Frustrating spins 1/2 on a 6-site fragment of the face-centred cubic lattice

All 6 sites have spin s = 1/2. H = Σ J Sᵢ·Sⱼ over 8 bonds:
J = 1 on 1–2, 1–3, 2–4, 2–5, 3–5, 3–6
J = x on 4–5, 5–6
As x rises from 0, bound the first point x* at which the ground state's total spin changes.

Bounds are rounded outwards (lower ones down, upper ones up), and the intercepts and slopes of the states' lines are rounded up. Percentages come from the printed bounds.

Write H = A + xB. For x ≤ 0, Lieb–Mattis applies to the sublattices {1,4,5,6} and {2,3}, of spins 4×1/2 = 2 and 2×1/2 = 1, so S = 1. Let E be the lowest energy with S = 1, and F that of the other 3 sectors. Certified diagonalization (<0.1 s) gives, at x = 0:
S | multiplets | energy ≥ | slope ⟨B⟩ ≤
0 | 5 | −2.119 | −0.052
1 | 9 | −2.452 | 0.450
2 | 5 | −0.867 | 0.434
3 | 1 | 1.499 | 0.501

Split B into solvable pieces, with S(…) summing spins:
  S₅·S(4,6) ≥ −(1/2)×(1 + 1) = −1
So B ≥ −1. By Weyl, F ≥ −2.119 − x while E's state at x = 0 gives E ≤ −2.451 + 0.45x, so x* ≥ 0.332/1.45 ≥ 0.228.

E and F are concave, so they lie above their chords and below their states' lines ⟨A⟩ + x⟨B⟩. The spin holds while one of E's lines is under F's chords, and has changed once one of F's lines is under E's chords. A coarse scan first finds the spin changed at x = 1, so start there.
x = 1: E ≥ −2.143 with line −1.853 − 0.288x, and F ≥ −2.442 (S = 0) with line −1.479 − 0.961x.
  −2.451 + 0.45x minus F's chord is −0.332 at 0 and 0.441 at 1, so x* ≥ 1×0.332/0.773 ≥ 0.42.
  −1.479 − 0.961x minus E's chord is 0.973 at 0 and −0.297 at 1, so x* ≤ 1×0.973/1.27 ≤ 0.77.
x = 0.5: E ≥ −2.237 with line −2.433 + 0.394x, and F ≥ −2.152 (S = 0) with line −2.109 − 0.083x.
  [0, 0.5] is safe: at worst, at 0.5, −2.236 < −2.152.
  −2.433 + 0.394x minus F's chord is −0.084 at 0.5 and 0.403 at 1, so x* ≥ 0.5 + 0.5×0.084/0.487 ≥ 0.58.
  −1.479 − 0.961x minus E's chord is 0.2775 at 0.5 and −0.297 at 1, so x* ≤ 0.5 + 0.5×0.2775/0.5745 ≤ 0.75.
x = 0.7: E ≥ −2.166 with line −2.377 + 0.304x, and F ≥ −2.171 (S = 0) with line −2.097 − 0.103x.
  −2.377 + 0.304x minus F's chord is −0.073 at 0.5 and 0.0068 at 0.7, so x* ≥ 0.5 + 0.2×0.073/0.0798 ≥ 0.682.
  −2.097 − 0.103x minus E's chord is 0.0885 at 0.5 and −0.0031 at 0.7, so x* ≤ 0.5 + 0.2×0.0885/0.0916 ≤ 0.694.
x = 0.69: E ≥ −2.1682 with line −2.3829 + 0.3113x, and F ≥ −2.1691 (S = 0) with line −2.0982 − 0.1025x.
  −2.3829 + 0.3113x minus F's chord is −0.07525 at 0.5 and 0.000997 at 0.69, so x* ≥ 0.5 + 0.19×0.07525/0.076247 ≥ 0.6875.
  −2.0982 − 0.1025x minus E's chord is 0.08755 at 0.5 and −0.000725 at 0.69, so x* ≤ 0.5 + 0.19×0.08755/0.088275 ≤ 0.6885.

So 0.6875 ≤ x* ≤ 0.6885. The width is 0.15% of the lower end, and Weyl's bound reached 33% of that end. To first order in x, S = 0 would cross at (−2.119 + 2.452)/(0.45 + 0.052) ≈ 0.663. Classical spins start to cant near 0.500. Further diagonalization finds a ground state with S = 0 at x = 0.69, 1, 1.5, 2, 3, 5 and 10.